Six-state clock model on the square-octagon lattice, with J₁, J₂ and J₃

The infinite square-octagon lattice consists of the integer points (x, y) with exactly one coordinate divisible by 3, with metric R² = x² + y². Each site has an angle φ that is a multiple of 60°, and H = Σ 2J cos(φᵢ − φⱼ), counting each pair once, with couplings labelled by symmetry class.

class | R² | example | pairs per site
1 | 1 | (1,0) to (2,0) | 1/2
2 | 2 | (1,0) to (0,1) | 1
3 | 4 | (−1,0) to (1,0) | 1/2

Bound the ground-state energy per site, E₀, for (J₁, J₂, J₃) = (−4, −1, 1), (−3, 1, 1) and (6, −1, 1).

With spatial averages C = ⟨2cos(φᵢ − φⱼ)⟩, the energy per site is E = (1/2)J₁C₁ + J₂C₂ + (1/2)J₃C₃. An inequality that holds in every state of a small cluster can be averaged over all the cluster's symmetry images. That makes it a linear constraint on these moments in any configuration, periodic or not. Below, a, b, c, … are the values on a cluster's sites, in order, and brackets give the classes of their pairs. Each step adds a constraint that the last optimum violates, and minimizes E again. The steps were picked from a wider search, with the final certificate known.

For (−4, −1, 1), E = −2C₁ − C₂ + (1/2)C₃. Term by term, E ≥ −7 at the moments (C₁, C₂, C₃) = (2, 2, −2).
On the right triangle a (−1,0), b (1,0), c (0,1) [ac, bc in class 2; ab in 3], with [ab] for 2cos(a − b), 2[ab] − 3[ac] − 3[bc] ≥ −8 in all 6³ states, so L₁ = 4 − 3C₂ + C₃ ≥ 0. It was −4 at the last optimum; now linear programming gives E ≥ −17/3 at (2, 2/3, −2).
On the sites of L₁, 2[ab] − [ac] − [bc] ≥ −4 in all 6³ states, so L₂ = 2 − C₂ + C₃ ≥ 0. It was −2/3; now E ≥ −11/2 at (2, 1, −1).
On the square a (0,−1), b (−1,0), c (1,0), d (0,1) [ab, ac, bd, cd in 2; ad, bc in 3], −[ab] − [ac] + [ad] + [bc] − [bd] − [cd] ≥ −4 in all 6⁴ states, so L₃ = 2 − 2C₂ + C₃ ≥ 0. It was −1; now E ≥ −5 at (2, 2, 2).
The certificate is E + 5 = (1/2)L₃ + 2(2 − C₁), in which no term is negative. From above, a search of periodic cells suggests φ = 0° everywhere. Per cell 2cos(φᵢ − φⱼ) sums to 4 over 2, 8 over 4 and 4 over 2 pairs, which matches the optimum, so E₀ = −5.
Relative to the ordering energy (a uniformly random configuration’s energy minus this one’s), 5, the gap went 40%, 13%, 10%, 0, and dropping one constraint reopens it to 10% (L₃). For general couplings the multipliers are J₃/2 on L₃, −J₁/2 on (2 − C₁) and −J₂ − J₃ on (2 − C₂). Varying J₃ alone, the proof holds for 0 ≤ J₃ ≤ 1.

For (−3, 1, 1), E = −(3/2)C₁ + C₂ + (1/2)C₃. With L₁ to L₃, E ≥ −6 at (2, −2, −2).
On the sites of L₁, 2[ab] + 3[ac] + 3[bc] ≥ −8 in all 6³ states, so L₄ = 4 + 3C₂ + C₃ ≥ 0. It was −4; now E ≥ −14/3 at (2, −2/3, −2).
On the sites of L₁, 2[ab] + [ac] + [bc] ≥ −4 in all 6³ states, so L₅ = 2 + C₂ + C₃ ≥ 0. It was −2/3; now E ≥ −9/2 at (2, −1, −1).
On the sites of L₃, [ab] + [ac] + [ad] + [bc] + [bd] + [cd] ≥ −4 in all 6⁴ states, so L₆ = 2 + 2C₂ + C₃ ≥ 0. It was −1; now E ≥ −4 at (2, −2, 2).
The certificate is E + 4 = (1/2)L₆ + (3/2)(2 − C₁). Take φ = 300° where x ≡ 1, 2 mod 3; otherwise φ = 120° (4-site cell). Per cell 2cos(φᵢ − φⱼ) sums to 4 over 2, −8 over 4 and 4 over 2 pairs, which matches the optimum, so E₀ = −4.
Relative to the ordering energy, 4, the gap went 50%, 17%, 13%, 0, and dropping one constraint reopens it to 13% (L₆). For general couplings the multipliers are J₃/2 on L₆, −J₁/2 on (2 − C₁) and J₂ − J₃ on (2 + C₂). Varying J₂ alone, the proof holds for J₂ ≥ 1.

For (6, −1, 1), E = 3C₁ − C₂ + (1/2)C₃. With L₁ to L₆, E ≥ −7 at (−2, 2, 2).
The certificate is E + 7 = (1/2)L₃ + 3(2 + C₁). Take φ = 240° where x + y ≡ 1 mod 3; otherwise φ = 60° (4-site cell). Per cell 2cos(φᵢ − φⱼ) sums to −4 over 2, 0 over 4 and −4 over 2 pairs, and the moments are (−2, 0, −2), so E₀ = −7.
Relative to the ordering energy, 7, dropping one constraint reopens the gap to 7.1% (L₃).

The searches whose results were kept took 0.04 s, with candidate clusters already listed.